A Landau-level droplet of ten spin-polarized fermions at L = 65 with inverse-square repulsion: bounds from smaller clusters

Ten spin-polarized fermions in the plane are restricted to one Landau level, with orbitals of angular momentum 0, 1, 2, … and total angular momentum L = 65, which leaves 530 states. A pair of relative angular momentum m (odd) has the energy V_m = 1/m, which is 1/r² in the lowest level, scaled. Bound the least interaction energy E.

Bounds are rounded outwards (lower ones down, upper ones up), the certificate's constant down, and the first term of each S(x) up. Gaps come from the printed numbers.

The energy is Σ V_m n_m, where n_m ≥ 0 is the mean number of pairs with that m, so conditions on the n_m bound it from below. The m of the 45 pairs sum to 10/2 times the part of L that isn't in the centre of mass, so Σ m n_m ≤ 10·65/2 = 325, a mean m ≤ 65/9. The optimum, on the convex hull of V_m, is n₇ = 40 and n₉ = 5, with V₇ = 1/7 and V₉ = 1/9, so E ≥ 40·(1/7) + 5·(1/9) → 6.26.

The guiding-centre structure factor at wave number √x is a mean square. Averaged over directions, that says S(x) = 5 exp(x/2) + Σ n_m L_m(x) ≥ 0, with Laguerre's L_m. With the first term rounded up, that optimum has S(0.5) ≈ 6.43 + 40·(−0.518) + 5·(−0.453) ≈ −16.6. Imposing it at 19 points up to x = 5 gives 11.87, at n₁ ≈ 3.22, n₃ ≈ 20.03, n₉ ≈ 9.89, n₁₁ ≈ 6.59 and n₁₉ ≈ 5.27 (rounded afterwards). The rounded certificate is V_m ≥ 0.7627 − 0.0469 m + 0.498 L_m(0.5) + 0.313 L_m(0.6) + 0.18 L_m(1.5) for m = 1, 3, …, 65, so E ≥ 45·0.7627 − 0.0469·325 − 0.498·6.43 − 0.313·6.75 − 0.18·10.59 ≥ 11.85. The unrounded certificate, which isn't printed, proves the stronger 11.87.

Clusters give another bound. Let e_k(M) be the least energy of k particles with angular momentum M. Any k of the ten have the same energy per pair as the whole, and a mean internal M ≤ 65(k − 1)/9, so the lower convex hull of e_k over all M ≤ 65 bounds that energy. Only M near the mean are listed, but the hull also takes in the others, bounded by diagonalization or by the hull for k − 1.
k = 3, mean M ≤ 130/9: for M = 10 to 19, e₃ ≥ 0.7543, 0.7236, 0.55, 0.55, 0.5452, 0.4305, 0.4305, 0.4269, 0.3541, 0.3541. The hull rests on M = 12 and 15, so E ≥ (45/3)·[(5/27)·0.55 + (22/27)·0.4305] ≥ 6.78.
k = 4, mean M ≤ 65/3: for M = 17 to 26, e₄ ≥ 1.7541, 1.2795, 1.2795, 1.2419, 1.1829, 1.026, 1.026, 1.0003, 0.9858, 0.8515. The hull rests on M = 18 and 22, so E ≥ (45/6)·[(1/12)·1.2795 + (11/12)·1.026] ≥ 7.85.
k = 5, mean M ≤ 260/9: for M = 24 to 33, e₅ ≥ 2.9278, 2.4497, 2.4497, 2.3918, 2.3442, 2.2767, 1.886, 1.886, 1.8474, 1.793. The hull rests on M = 25 and 30, so E ≥ (45/10)·[(2/9)·2.4497 + (7/9)·1.886] ≥ 9.05.

From above, the best single configuration, in the orbitals 2, 3, 4, 5, 6, 7, 8, 9, 10, 11, has n₁, n₃, …, n₁₅ ≈ 9.35, 5.79, 5.79, 5.51, 5.32, 4.61, 3.45, 2.42 and, from all its unrounded n_m, E ≤ 14.82. Diagonalization gives 7.57, 9.00, 6.93, 5.53, 4.09, 3.02, 2.44, 2.06 and E ≤ 14.03.
bound | largest matrix | E ≥ | gap/14.03 | time
pairs | 1 | 6.26 | 55% | –
pairs and S(x) | 1 | 11.87 | 15% | 60 ms
k = 3 | 30 | 6.78 | 52% | 10 ms
k = 4 | 169 | 7.85 | 44% | 40 ms
k = 5 | 918 | 9.05 | 35% | 0.7 s

For L = 62 to 67, the best of these methods, rerun at each L, put E in [12.57, 14.75], [12.34, 14.49], [12.10, 14.36], [11.87, 14.03], [11.63, 13.63], [11.41, 13.58].